Raising a lower bound a few operators at a time: one As–H σ bond and two unpaired electrons of AsH at 3.15 Å

AsH, with its nuclei 3.15 Å apart along z. We keep 4 electrons in 4 localized ROHF/def2-TZVP orbitals of the triplet, and freeze the other 30. Filled in the mean field: 1 = σ(As–H). Half filled: 2 = px(As), 3 = py(As). Empty: 4 = σ*(As–H).

Let a_p and b_p remove an up and a down electron from orbital p, and E_pq = a_p†a_q + b_p†b_q. Then H = Σ h_pq E_pq + ½ Σ (pq|rs) (E_pq E_rs − δ_qr E_ps) is defined by these rounded integrals, with h_pq = h_qp and (pq|rs) = (qp|rs) = (rs|pq). Any others are set to zero. That can drop small repulsion integrals. With that and the rounding, this H is only a model of the active space. Energies are in millihartree.
h11 = −1100, h22 = −1177, h33 = −1177, h44 = −1090, h14 = −87
(11|11) = 349, (11|22) = 227, (11|33) = 227, (11|44) = 334, (22|22) = 400, (22|33) = 354, (22|44) = 275, (33|33) = 400, (33|44) = 275, (44|44) = 351
(12|12) = 8, (13|13) = 8, (14|14) = 141, (23|23) = 23, (24|24) = 14, (34|34) = 14
(11|14) = −76, (22|14) = 86, (33|14) = 86, (44|14) = −37
(12|24) = 10, (13|34) = 10

E₀ is the lowest energy of this finite-basis H for N↑ = 3 up and N↓ = 1 down electrons. Write u_p = a_p†a_p and d_p = b_p†b_p for the occupations. ⟨H⟩ is linear in the moments, the expectation values of normal-ordered products, which make up the reduced density matrices (RDMs). As H is real, we can take the state to be real, so that a product and its adjoint have the same moment. Minimizing ⟨H⟩ over all values of the moments that meet a chosen set of necessary conditions is a semidefinite program, and gives a lower bound (the variational 2-RDM method, or bootstrap).

The N-representability conditions that we impose are:
- Sum rules: ⟨(N↑ − 3)X⟩ = ⟨(N↓ − 1)X⟩ = 0, where X is 1, a_p†a_q or b_p†b_q.
- Box bounds: a product of occupations has a moment between 0 and 1, and any other moment is within ±0.5.
- ⟨A†A⟩ ≥ 0 for each single operator A that is a product of one or two creators or annihilators.
- The square O†O has ⟨O†O⟩ ≥ 0 for every real combination O of the operators in a chosen basis, so that their moment matrix ⟨A†B⟩ is positive semidefinite. It has a block for each way of changing N↑ and N↓: a†a (with b†b and 1), a†b, b†a, aa, ba, bb, a†a†, a†b†, b†b†, a, b, a† and b†. Complete blocks give the P (pair), Q (hole pair) and G (particle–hole) conditions.

This H is small enough to diagonalize, so we do that first. To make a trial state, we take the main kets of the exact lowest state, and optimize and round their amplitudes. This trial state, which we don't normalize, gives an upper bound. In its kets, pq creates the singlet pair a_p†b_q† + a_q†b_p†, pp creates a_p†b_p†, and a lone p creates a_p†.
ψ = 50|11 2 3⟩ − 27|44 2 3⟩ + 15|12 3 4⟩ − 15|34 1 2⟩ + 4|14 2 3⟩
Its energy is U ≈ −3070.754, and its correlation energy, counted from its first ket, is 89. The orbitals hold 1.43, 1.00, 1.00 and 0.57 electrons. By the gap we mean U minus the lower bound, and by a gain or loss a rise or fall of the lower bound. We also solve with complete blocks beforehand, and use that bound and E₀ to judge our progress and decide when to stop.

We start with the operators that come nearest to annihilating ψ, those whose ⟨A†A⟩ in ψ is under 0.7 times its average over all states with this number and spin:
Block a†a: a2†a1, a2†a3, a2†a4, a3†a1, a3†a2, a3†a4, u4, b1†b2, b1†b3, d2, b2†b3, b3†b2, d3, b4†b2, b4†b3
Block a†b: all but a1†b1, a1†b4, a2†b2, a3†b3 and a4†b1
Block b†a: b1†a1, b1†a2, b1†a3, b1†a4, b2†a4, b3†a4, b4†a4
Block aa: a4a1, a4a2, a4a3
Block ba: all but b1a1, b1a2, b4a2, b1a3, b4a3 and b4a4
Block a†b†: all but a1†b1†, a1†b2†, a1†b3†, a4†b2†, a4†b3† and a4†b4†
Block b†b†: b1†b2†, b1†b3†, b1†b4†
Block a: a4
Block b: b2, b3
Block a†: a2†, a3†
Block b†: b1†
The bound is then −3363.2.

At each step we look for single operators or small groups that would rule out the current minimizer, and shortlist them, mainly by cheap estimates that use ψ. We try each candidate by solving again, and keep the one that raises the bound most per operator. Those that we show or work through are picked afterwards: the winner, and a sample that favours large gains and violations. Choices are made before rounding, and ties or very near ties are broken arbitrarily. Gains, losses and computed bounds follow from the rounded gaps, so a very small gain or loss shows as zero. Moments, matrix entries, weights and other diagnostics are each rounded from unrounded values, so they can disagree in the last digits, or show as zero when small. Numbers are computed in floating point unless they are called proved. Proved bounds are rounded outwards, and the windows between them come from the printed numbers, as do percentages. By the minimizer we mean the optimal moments, taken near their analytic centre if they aren't unique.

The dual solution is a certificate: it writes ⟨H⟩ as the bound plus nonnegative terms, such as weighted squares. A term's slack is its value in ψ, so the slacks add up to the gap and show where the bound, or ψ, falls short. In a tight certificate, an operator's square can therefore have a large weight only if the operator nearly annihilates ψ. A certificate's split into squares isn't unique, so squares that we quote in different places can come from different splits. In tables, O combines the new operators, and perhaps some already in the basis, so that its square has a negative average at the minimizer.

Step 1. The gap is 292.4. We try 35 candidates, and show 9.
The off-diagonal moments that lower the minimizer's energy most, relative to ψ, are ⟨u2a1†a4⟩ = −0.09 (0.30 in ψ; coefficient 152 in ⟨H⟩, counting every term with this moment), ⟨u3a1†a4⟩ = −0.09 (0.30 in ψ; coefficient 152 in ⟨H⟩) and ⟨a1†b1†b4a4⟩ = −0.5 (−0.32 in ψ; coefficient 282 in ⟨H⟩).
add | O | ⟨O†O⟩ | in ψ | gain
a1†a4, b4†b1 | a1†a4 + b4†b1 | −0.84 | 0.30 | 54.9
b3†b4 | b3†b4 + 0.7 a3†a1 | −0.42 | 0.095 | 15.0
b4†b1 | b4†b1 + 0.5 u4 | −0.18 | 0.66 | 13.3
a1†b1, a1†b4 | a1†b1 + a1†b4 | −1.2 | 0.02 | 80.0
a1†b4 | a1†b4 − a4†b4 | −1.0 | 0.35 | 13.7
b1a1 | b1a1 − b1a4 | −0.81 | 0.23 | 21.5
b4a2 | b4a2 + 0.7 b2a4 | −0.49 | 0.29 | 18.2
b4a4 | b4a1 + b4a4 | −0.84 | 0.35 | 34.5
a1†b1† | a1†b1† − a1†b4† | −1.0 | 0.02 | 70.9
We keep a1†b1†, which puts a pair into σ(As–H). To see why a1†b4† and a1†b1† go together, note that a1†b4†|12 3 4⟩ = −a1†b1†|44 2 3⟩ and a1†b4†|14 2 3⟩ = −a1†b1†|44 2 3⟩. In ψ, |12 3 4⟩, |14 2 3⟩ and |44 2 3⟩ have amplitudes 15, 4 and −27, so they cancel in a1†b4† − 0.7 a1†b1†. Its square averages to less than 0.00001 in ψ, against 0.087 for a1†b4† alone. The new certificate has a1†b1† in the square of a1†b4† + 0.86 a4†b1† − 0.36 a1†b1† + 0.15 a2†b2† + …, with weight 109, and its cross terms with a1†b1† supply −78 of the coefficient −152 of ⟨u1b1†b4⟩ in ⟨H⟩.

Step 2. The gap is 221.5. We try 36 candidates, and show 12.
Terms with most slack, taking at most one from each block: 282(0.5 + ⟨a1†b1†b4a4⟩) has 50; the square of a1†b4 with weight 253 has 44; the square of a4†b1 with weight 65 has 39.
(a) The minimizer has ⟨a2†b1†b2a4⟩ = −0.5 (−0.18 in ψ; coefficient 20 in ⟨H⟩), ⟨u2d1⟩ = 0.23 (0.69 in ψ), ⟨u4⟩ = 0.69 (0.37 in ψ), ⟨u2⟩ = 0.78, ⟨d1⟩ = 0.36, ⟨d2⟩ = 0.22 and ⟨u4d2⟩ = 0.07. For O = a2†b1† + 0.9 a4†b2†,
⟨O†O⟩ = [1 − ⟨u2⟩ − ⟨d1⟩ + ⟨u2d1⟩] + 0.81[1 − ⟨u4⟩ − ⟨d2⟩ + ⟨u4d2⟩] + 1.8⟨a2†b1†b2a4⟩ = 0.09 + 0.13 − 0.90 = −0.68, against 0.24 in ψ.
Adding a4†b2† would constrain ⟨a2†b4†b2a4⟩ and ⟨a2†b1†b2a4⟩, whose box-bound terms have slack 15 + 6 = 21. It gains 19.3.
(b) The minimizer has ⟨a1†b4†b1a4⟩ = −0.26 (−0.05 in ψ; coefficient 282 in ⟨H⟩), ⟨d4⟩ = 0.20, ⟨u1d1⟩ = 0.25 and ⟨u4d4⟩ = 0.20. For O = a4†b4 − 0.8 a1†b1,
⟨O†O⟩ = [⟨d4⟩ − ⟨u4d4⟩] + 0.64[⟨d1⟩ − ⟨u1d1⟩] + 1.6⟨a1†b4†b1a4⟩ = 0.00 + 0.07 − 0.42 = −0.35, against 0.004 in ψ.
Adding a1†b1 gains 9.1.
Gains from other candidates: b3†b4 → 16.3; a1†b4 and a2†b2 → 25.5; a3†b3 → 13.7; b3†a3 → 8.1; b4a2 → 20.9; b1a3 → 15.0; b4a3 → 20.9; a1†b3† and a4†b3† → 44.7; a4†b3† → 19.3; a4†b4† → 76.0.
We keep a4†b4†, which puts a pair into σ*(As–H). Note that a1†b1†|44 2 3⟩ = a4†b4†|11 2 3⟩. These kets have amplitudes −27 and 50 in ψ, so they cancel in a1†b1† + 0.54 a4†b4†. Its square averages to 0 in ψ, against 0.18 for a1†b1† alone. The new certificate has a4†b4† in the square of a1†b1† + 0.81 a4†b4† − 0.1 a1†b4† + 0.08 a2†b2† + …, with weight 174, and its cross terms with a4†b4† supply all of the coefficient 282 of ⟨a1†b1†b4a4⟩ in ⟨H⟩.

Step 3. The gap is 145.5. We try 36 candidates, and show 10.
Off the diagonal, the energy is lowered most by ⟨u1b1†b4⟩ = 0.20 (−0.13 in ψ; coefficient −152 in ⟨H⟩), ⟨b1†b4⟩ = 0.02 (−0.26 in ψ; coefficient −174 in ⟨H⟩) and ⟨a1†b4†b1a4⟩ = −0.20 (−0.05 in ψ; coefficient 282 in ⟨H⟩).
The minimizer has ⟨a2†b4†b2a4⟩ = −0.5 (0.04 in ψ; coefficient 28 in ⟨H⟩), ⟨d2⟩ = 0.29, ⟨d4⟩ = 0.18, ⟨u2d2⟩ = 0.29 and ⟨u4d4⟩ = 0.18. For O = a2†b2 − a4†b4,
⟨O†O⟩ = [⟨d2⟩ − ⟨u2d2⟩] + [⟨d4⟩ − ⟨u4d4⟩] + 2⟨a2†b4†b2a4⟩ = 0.00 + 0.00 − 1.00 = −1.00, against 0.16 in ψ.
Adding a2†b2 would constrain ⟨a2†b4†b2a4⟩, whose box-bound term has slack 15. It gains 14.0.
Other candidates:
add | O | ⟨O†O⟩ | in ψ | gain
a1†a2 | a1†a2 + 0.7 b1†b2 + 0.7 b4†b2 | −0.86 | 0.27 | 8.1
b2†b1 | a2†a1 + b2†b1 | −0.56 | 0.88 | 12.0
b2†b4 | a2†a1 + b2†b4 | −0.62 | 0.064 | 16.9
b3†b4 | a3†a1 + b3†b4 | −0.62 | 0.064 | 16.9
b1a1 | b1a1 − b1a4 | −0.54 | 0.23 | 29.6
b1a2 | b1a2 + b2a4 | −0.76 | 0.38 | 17.7
b4a2 | b4a2 + b2a4 | −0.78 | 0.34 | 23.4
b4a3 | b4a3 + b3a4 | −0.78 | 0.34 | 23.4
a4†b2† | a2†b1† + 0.9 a4†b2† | −0.67 | 0.24 | 22.2
We keep b1a1, which takes a pair from σ(As–H). Note that b1a4|12 3 4⟩ = b1a1|11 2 3⟩ and b1a4|14 2 3⟩ = b1a1|11 2 3⟩. In ψ, |12 3 4⟩, |14 2 3⟩ and |11 2 3⟩ have amplitudes 15, 4 and 50, so they cancel in b1a4 − 0.38 b1a1. Its square averages to 0 in ψ, against 0.087 for b1a4 alone. The new certificate has b1a1 in the square of b1a4 + 0.98 b4a1 − 0.29 b1a1 + 0.1 b2a2 + …, with weight 118, and its cross terms with b1a1 supply −67 of the coefficient −152 of ⟨u1b1†b4⟩ in ⟨H⟩.

Step 4. The gap is 115.9. We try 35 candidates, and show 12.
Terms with most slack: 28(0.5 + ⟨a2†b4†b2a4⟩) has 15; 28(0.5 + ⟨a3†b4†b3a4⟩) has 15; the square of a1†b4 with weight 82 has 14.
(a) The minimizer has ⟨a3†b4†b3a4⟩ = −0.5 (0.04 in ψ; coefficient 28 in ⟨H⟩), ⟨u3d4⟩ = 0.05 and ⟨u4d3⟩ = 0.08. For O = b4a3 + b3a4,
⟨O†O⟩ = ⟨u3d4⟩ + ⟨u4d3⟩ + 2⟨a3†b4†b3a4⟩ = 0.05 + 0.08 − 1.00 = −0.87, against 0.34 in ψ.
Adding b4a3 would constrain ⟨a3†b4†b3a4⟩ and ⟨a1†b3†b4a3⟩, whose box-bound terms have slack 15 + 8 = 23. It gains 23.7.
(b) The minimizer has ⟨d4a1†a4⟩ = 0.38 (0.07 in ψ; coefficient −74 in ⟨H⟩), ⟨u1d4⟩ = 0.10 and ⟨u4d4⟩ = 0.10. For O = b4a1 − b4a4,
⟨O†O⟩ = ⟨u1d4⟩ + ⟨u4d4⟩ − 2⟨d4a1†a4⟩ = 0.10 + 0.10 − 0.76 = −0.56, against 0.062 in ψ.
Adding b4a4 gains 33.6.
(c) The minimizer has ⟨d3⟩ = 0.20, ⟨d4⟩ = 0.10 and ⟨u3d3⟩ = 0.20. For O = a3†b3 − a4†b4,
⟨O†O⟩ = [⟨d3⟩ − ⟨u3d3⟩] + [⟨d4⟩ − ⟨u4d4⟩] + 2⟨a3†b4†b3a4⟩ = 0.00 + 0.00 − 1.00 = −1.00, against 0.16 in ψ.
Adding a3†b3 would constrain ⟨a3†b4†b3a4⟩, whose box-bound term has slack 15. It gains 14.0.
Gains from other candidates: b3†b1 → 9.7; a1†b4 and a3†b3 → 53.4; a2†b2 → 14.0; b4a2 → 23.7; a1†b2† and a4†b2† → 51.5; a1†b3† → 17.0; a1†b3† and a4†b3† → 51.5; a4†b2† → 20.3; a4†b3† → 20.3.
We keep b4a4, which takes a pair from σ*(As–H). Note that b4a4|44 2 3⟩ = b1a1|11 2 3⟩. These kets have amplitudes −27 and 50 in ψ, so they cancel in b4a4 + 0.54 b1a1. Its square averages to 0 in ψ, against 0.18 for b4a4 alone. The new certificate has b4a4 in the square of b4a4 − 0.76 b4a1 − 0.66 b1a4 + 0.61 b1a1 + …, with weight 103, and its cross terms with b4a4 supply 125 of the coefficient 282 of ⟨a1†b1†b4a4⟩ in ⟨H⟩.

Step 5. The gap is 82.3. We try 26 candidates, and show 11.
(a) The minimizer has ⟨a1†b2†b4a2⟩ = −0.5 (−0.10 in ψ; coefficient 20 in ⟨H⟩), ⟨u1d2⟩ = 0 and ⟨u2d4⟩ = 0.26. For O = b2a1 + 0.8 b4a2,
⟨O†O⟩ = ⟨u1d2⟩ + 0.64⟨u2d4⟩ + 1.6⟨a1†b2†b4a2⟩ = 0.00 + 0.17 − 0.80 = −0.63, against 0.029 in ψ.
Adding b4a2 would constrain ⟨a2†b4†b2a4⟩ and ⟨a1†b2†b4a2⟩, whose box-bound terms have slack 15 + 8 = 23. It gains 22.3.
(b) The minimizer has ⟨a1†b3†b4a3⟩ = −0.5 (−0.10 in ψ; coefficient 20 in ⟨H⟩), ⟨u1⟩ = 0.65, ⟨d4⟩ = 0.26, ⟨u1u3⟩ = 0.65 and ⟨d3d4⟩ = 0. For O = a3†a1 + 0.8 b3†b4,
⟨O†O⟩ = [⟨u1⟩ − ⟨u1u3⟩] + 0.64[⟨d4⟩ − ⟨d3d4⟩] + 1.6⟨a1†b3†b4a3⟩ = 0.00 + 0.17 − 0.80 = −0.63, against 0.029 in ψ.
Adding b3†b4 would constrain ⟨a3†b4†b3a4⟩ and ⟨a1†b3†b4a3⟩, whose box-bound terms have slack 15 + 8 = 23. It gains 21.6.
Gains from other candidates: b2†b4 → 21.6; b3†b1 and b3†b4 → 40.7; a1†b4, a2†b2 and a3†b3 → 47.9; b3†a3 → 4.7; b1a2 and b4a2 → 41.4; b1a3 and b4a3 → 41.4; b4a3 → 22.3; a1†b3† and a4†b3† → 40.6; a4†b3† → 20.0.
We keep b4a2, which takes a pair from px(As) and σ*(As–H). Note that b2a1|12 3 4⟩ = b4a2|44 2 3⟩. These kets have amplitudes 15 and −27 in ψ, so they cancel in b2a1 + 0.56 b4a2. Its square averages to 0.0091 in ψ, against 0.054 for b2a1 alone. The new certificate has b4a2 in the square of b2a4 + 0.71 b2a1 + 0.46 b4a2, with weight 31, and its cross terms with b4a2 supply all of the coefficient 28 of ⟨a2†b4†b2a4⟩ in ⟨H⟩.

Step 6. The gap is 60.0. We try 23 candidates, and show 9.
Slack in each block or other part of the certificate, leaving out any that rounds to zero: box bounds 54, ba 4, a†b† 2.
Terms with most slack: 28(0.5 + ⟨a3†b4†b3a4⟩) has 15; 16(0.5 + ⟨a1†b2†b1a2⟩) has 9; 16(0.5 + ⟨a1†b3†b1a3⟩) has 9.
(a) The minimizer has ⟨a1†b3†b4a3⟩ = −0.5 (−0.10 in ψ; coefficient 20 in ⟨H⟩), ⟨u1⟩ = 0.66, ⟨d4⟩ = 0.26, ⟨u1u3⟩ = 0.65 and ⟨d3d4⟩ = 0. For O = a3†a1 + 0.8 b3†b4,
⟨O†O⟩ = [⟨u1⟩ − ⟨u1u3⟩] + 0.64[⟨d4⟩ − ⟨d3d4⟩] + 1.6⟨a1†b3†b4a3⟩ = 0.01 + 0.17 − 0.80 = −0.62, against 0.029 in ψ.
Adding b3†b4 would constrain ⟨a3†b4†b3a4⟩ and ⟨a1†b3†b4a3⟩, whose box-bound terms have slack 15 + 8 = 23. It gains 19.3.
(b) The minimizer has ⟨u1d3⟩ = 0.01 and ⟨u3d4⟩ = 0.26. For O = b3a1 + 0.8 b4a3,
⟨O†O⟩ = ⟨u1d3⟩ + 0.64⟨u3d4⟩ + 1.6⟨a1†b3†b4a3⟩ = 0.01 + 0.17 − 0.80 = −0.62, against 0.029 in ψ.
Adding b4a3 would constrain ⟨a3†b4†b3a4⟩ and ⟨a1†b3†b4a3⟩, whose box-bound terms have slack 15 + 8 = 23. It gains 21.1.
Gains from other candidates: a1†a3 → 14.2; b2†b1 → 11.5; b3†b1 and b3†b4 → 37.1; a1†b4 and a3†b3 → 23.8; b1a2 → 19.1; b1a3 → 14.2; a1†b3† and a4†b3† → 39.6.
We keep b4a3, which takes a pair from py(As) and σ*(As–H). The new certificate has b4a3 in the square of b3a4 + 0.71 b3a1 + 0.59 b4a3, with weight 24, and its cross terms with b4a3 supply all of the coefficient 28 of ⟨a3†b4†b3a4⟩ in ⟨H⟩.

Step 7. The gap is 38.9. We try 22 candidates, and show 10.
Slack by part: box bounds 31.0, ba 6.4, a†b† 1.5.
Terms with most slack: 16(0.5 + ⟨a1†b2†b1a2⟩) has 9; 16(0.5 + ⟨a1†b3†b1a3⟩) has 9.
(a) The minimizer has ⟨a1†b2†b1a2⟩ = −0.5 (0.07 in ψ; coefficient 16 in ⟨H⟩), ⟨a2†b1†b2a4⟩ = −0.5 (−0.18 in ψ; coefficient 20 in ⟨H⟩), ⟨u1d2⟩ = 0.06, ⟨u2d1⟩ = 0.63, ⟨u4d2⟩ = 0.06 and ⟨d2a1†a4⟩ = 0. For O = b2a1 + b1a2 + b2a4,
⟨O†O⟩ = ⟨u1d2⟩ + ⟨u2d1⟩ + ⟨u4d2⟩ + 2⟨a1†b2†b1a2⟩ + 2⟨d2a1†a4⟩ + 2⟨a2†b1†b2a4⟩ = 0.06 + 0.63 + 0.06 − 1.00 + 0.00 − 1.00 = −1.25, against 0.57 in ψ.
Adding b1a2 would constrain ⟨a1†b2†b1a2⟩ and ⟨a2†b1†b2a4⟩, whose box-bound terms have slack 9.1 + 6.4 = 15.5. It gains 19.6.
(b) The minimizer has ⟨a1†b3†b1a3⟩ = −0.5 (0.07 in ψ; coefficient 16 in ⟨H⟩), ⟨u3⟩ = 0.94, ⟨d3⟩ = 0.06, ⟨u1u3⟩ = 0.62 and ⟨d1d3⟩ = 0. For O = b1†b3 + 0.8 a1†a3,
⟨O†O⟩ = [⟨d3⟩ − ⟨d1d3⟩] + 0.64[⟨u3⟩ − ⟨u1u3⟩] + 1.6⟨a1†b3†b1a3⟩ = 0.06 + 0.20 − 0.80 = −0.54, against 0.33 in ψ.
Adding a1†a3 would constrain ⟨a1†b3†b1a3⟩, whose box-bound term has slack 9.1. It gains 5.5.
Gains from other candidates: a1†a2 → 5.5; b2†b1 → 9.8; b3†b1 → 9.8; b2†a2 and b3†a3 → 11.7; b1a3 → 19.6; a1†b2† → 5.7; a1†b2† and a4†b2† → 18.7; a4†b3† → 6.3.
We keep b1a2, which takes a pair from σ(As–H) and px(As).

Step 8. The gap is 19.33. We try 17 candidates, and show 10.
Terms with most slack: 16(0.5 + ⟨a1†b3†b1a3⟩) has 9.1; 20(0.5 + ⟨a3†b1†b3a4⟩) has 6.4.
(a) The minimizer has ⟨a1†b3†b1a3⟩ = −0.5 (0.07 in ψ; coefficient 16 in ⟨H⟩) and ⟨a3†b1†b3a4⟩ = −0.5 (−0.18 in ψ; coefficient 20 in ⟨H⟩). For A = a3†b1†, B = a1†b3† and C = a4†b3†,
⟨A†A⟩ = 1 − ⟨u3⟩ − ⟨d1⟩ + ⟨u3d1⟩ = 0.05
⟨A†B⟩ = ⟨a1†b3†b1a3⟩ = −0.5, ⟨B†B⟩ = 1 − ⟨u1⟩ − ⟨d3⟩ + ⟨u1d3⟩ = 0.31
⟨A†C⟩ = ⟨a3†b1†b3a4⟩ = −0.5, ⟨B†C⟩ = −⟨a1†a4⟩ + ⟨d3a1†a4⟩ = −0.38, ⟨C†C⟩ = 1 − ⟨u4⟩ − ⟨d3⟩ + ⟨u4d3⟩ = 0.61
So O = A + 0.8B + 0.6C has ⟨O†O⟩ = −1.3, against 0.05 in ψ.
Adding a1†b3† and a4†b3† would constrain ⟨a1†b3†b1a3⟩ and ⟨a3†b1†b3a4⟩, whose box-bound terms have slack 9.1 + 6.4 = 15.5. They gain 17.58, and separately they gain 5.98 and 6.23.
(b) The minimizer has ⟨a3†b1†b3a4⟩ = −0.5 (−0.18 in ψ; coefficient 20 in ⟨H⟩), ⟨u3⟩ = 0.95, ⟨u4⟩ = 0.39, ⟨d1⟩ = 0.68, ⟨d3⟩ = 0.05, ⟨u3d1⟩ = 0.68 and ⟨u4d3⟩ = 0.05. For O = a3†b1† + 0.6 a4†b3†,
⟨O†O⟩ = [1 − ⟨u3⟩ − ⟨d1⟩ + ⟨u3d1⟩] + 0.36[1 − ⟨u4⟩ − ⟨d3⟩ + ⟨u4d3⟩] + 1.2⟨a3†b1†b3a4⟩ = 0.05 + 0.22 − 0.60 = −0.33, against 0.065 in ψ.
Adding a4†b3† would constrain ⟨a3†b1†b3a4⟩, whose box-bound term has slack 6.4. It gains 6.23.
(c) The minimizer has ⟨a1†b3†b1a3⟩ = −0.5 (0.07 in ψ; coefficient 16 in ⟨H⟩), ⟨u1d1⟩ = 0.54, ⟨u3d3⟩ = 0, ⟨u4d1⟩ = 0.14 and ⟨d1a1†a4⟩ = 0.27. For O = a3†b3 − 0.8 a1†b1 − 0.6 a4†b1,
⟨O†O⟩ = [⟨d3⟩ − ⟨u3d3⟩] + 0.64[⟨d1⟩ − ⟨u1d1⟩] + 0.36[⟨d1⟩ − ⟨u4d1⟩] + 1.6⟨a1†b3†b1a3⟩ + 1.2⟨a3†b1†b3a4⟩ − 0.96⟨d1a1†a4⟩ = 0.05 + 0.09 + 0.19 − 0.80 − 0.60 − 0.26 = −1.33, against less than 0.01 in ψ.
Adding a1†b1, a3†b3 and a4†b1 would constrain ⟨a1†b3†b1a3⟩ and ⟨a3†b1†b3a4⟩, whose box-bound terms have slack 9.1 + 6.4 = 15.5. They gain 18.81, and separately they gain 0.00, 0.24 and 0.00.
Gains from other candidates: a1†a2 → 0.09; a1†a3 → 5.72; a1†a3 and a4†a3 → 14.75; b3†b1 → 10.01; a3†b3 → 0.24; b1a3 → 18.34; a1†b2† → 0.10.
We keep b1a3, which takes a pair from σ(As–H) and py(As). The new certificate has b1a3 in the square of b3a4 + 0.8 b3a1 + 0.68 b4a3 + 0.51 b1a3, with weight 20, and its cross terms with b1a3 supply all of the coefficient 20 of ⟨a3†b1†b3a4⟩ in ⟨H⟩.

Step 9. The gap is 0.988. We try 11 candidates, and show 10.
(a) The minimizer has ⟨a1†b3†b1a3⟩ = −0.21 (0.07 in ψ; coefficient 16 in ⟨H⟩), ⟨d1⟩ = 0.67, ⟨d3⟩ = 0.07, ⟨u1d1⟩ = 0.60, ⟨u3d3⟩ = 0, ⟨u4d1⟩ = 0.07, ⟨d1a1†a4⟩ = 0.21 and ⟨a3†b1†b3a4⟩ = −0.02. For O = a1†b1 − 0.9 a3†b3 + 0.3 a4†b1,
⟨O†O⟩ = [⟨d1⟩ − ⟨u1d1⟩] + 0.81[⟨d3⟩ − ⟨u3d3⟩] + 0.09[⟨d1⟩ − ⟨u4d1⟩] + 1.8⟨a1†b3†b1a3⟩ − 0.6⟨d1a1†a4⟩ + 0.54⟨a3†b1†b3a4⟩ = 0.07 + 0.06 + 0.05 − 0.38 − 0.13 − 0.01 = −0.34, against 0.074 in ψ.
Adding a1†b1, a3†b3 and a4†b1 gains 0.492, and separately they gain 0.000, 0.116 and 0.000.
(b) The minimizer has ⟨a1†b2†b1a2⟩ = −0.21 (0.07 in ψ; coefficient 16 in ⟨H⟩) and ⟨a1†b3†b1a3⟩ = −0.21 (0.07 in ψ; coefficient 16 in ⟨H⟩). For A = a1†b1, B = a2†b2, C = a3†b3 and D = a4†b1,
⟨A†A⟩ = ⟨d1⟩ − ⟨u1d1⟩ = 0.07
⟨A†B⟩ = −⟨a1†b2†b1a2⟩ = 0.21, ⟨B†B⟩ = ⟨d2⟩ − ⟨u2d2⟩ = 0.07
⟨A†C⟩ = −⟨a1†b3†b1a3⟩ = 0.21, ⟨B†C⟩ = −⟨a2†b3†b2a3⟩ = 0.07, ⟨C†C⟩ = ⟨d3⟩ − ⟨u3d3⟩ = 0.07
⟨A†D⟩ = −⟨d1a1†a4⟩ = −0.21, ⟨B†D⟩ = −⟨a2†b1†b2a4⟩ = 0.02, ⟨C†D⟩ = −⟨a3†b1†b3a4⟩ = 0.02, ⟨D†D⟩ = ⟨d1⟩ − ⟨u4d1⟩ = 0.60
So O = A − 0.6B − 0.6C + 0.3D has ⟨O†O⟩ = −0.42, against 0.12 in ψ.
Adding a1†b1, a2†b2, a3†b3 and a4†b1 gains 0.969.
Gains from other candidates: a1†a2 → 0.137; a1†a3 → 0.137; a1†b1 and a2†b2 → 0.294; a1†b1, a2†b2 and a3†b3 → 0.581; a1†b1 and a3†b3 → 0.294; a2†b2 → 0.116; a1†b2† → 0.140; a1†b3† → 0.140.
We keep a1†b1, a2†b2, a3†b3 and a4†b1. The operator a4†b1 + 1.8 a1†b1 puts an electron into the combination of orbitals φ4 + 1.8φ1 (where φ_p is orbital p), which already holds 0.91 up electrons. So its square averages to only 0.060 in ψ, against 0.60 for a4†b1 alone. The new certificate has a4†b1 in the square of a1†b1 + 0.56 a4†b1 − 0.36 a2†b2 − 0.36 a3†b3 + …, with weight 32, and its cross terms with a4†b1 supply −36 of the coefficient −152 of ⟨d1a1†a4⟩ in ⟨H⟩.

With 12 operators added, the bound is −3070.773 and the gap is 0.019. We stop here, because little is left to gain in this way.

Completing every block, which gives all of P, Q and G, would leave a gap of 0.019. Adding the T1 and T2 conditions as well, ⟨O†O + OO†⟩ ≥ 0 for every cubic O, would leave 0.019.

To see which of the first 8 choices still matter, we take each out of the final basis in turn:
operators | gain when added | loss if removed now
a1†b1† | 70.9 | 114.3
a4†b4† | 76.0 | 13.23
b1a1 | 29.6 | 1.175
b4a4 | 33.6 | 6.95
b4a2 | 22.3 | 8.71
b4a3 | 21.1 | 8.71
b1a2 | 19.6 | 0.014
b1a3 | 18.34 | 0.014

The sum-of-squares certificate for the conditions that we chose, rounded to rational numbers and verified in exact arithmetic, proves E₀ ≥ −3070.774. These are some of its main squares:
weight | operator | slack
174 | a1†b1† − 0.51 a1†b4† − 0.46 a4†b1† + 0.45 a4†b4† + … | 0.004
102 | b4a4 + 0.61 b1a1 − 0.5 b4a1 − 0.46 b1a4 + … | 0.003
85 | a4†b4 − 0.78 a1†b1 − 0.09 a2†b2 − 0.09 a3†b3 + … | 0.001
29 | a1†b1 + 0.57 a4†b1 − 0.34 a2†b2 − 0.34 a3†b3 | 0.004
13 | b2a1 + 0.74 b4a2 + 0.53 b2a4 + 0.31 b1a2 | 0.003
13 | b3a1 + 0.74 b4a3 + 0.53 b3a4 + 0.31 b1a3 | 0.003
The operator a1†b1 + 0.6 a4†b1 puts an electron into the combination of orbitals φ1 + 0.6φ4, which already holds 0.91 up electrons. So its square averages to only 0.029 in ψ, against 0.087 for a1†b1 alone.

With the trial state, we have proved −3070.774 ≤ E₀ ≤ −3070.754, a window of 0.020, or 0.022% of ψ's correlation energy. Our earlier diagonalization gave E₀ ≈ −3070.773, so the lower bound is off by 0.001 and the upper by 0.019.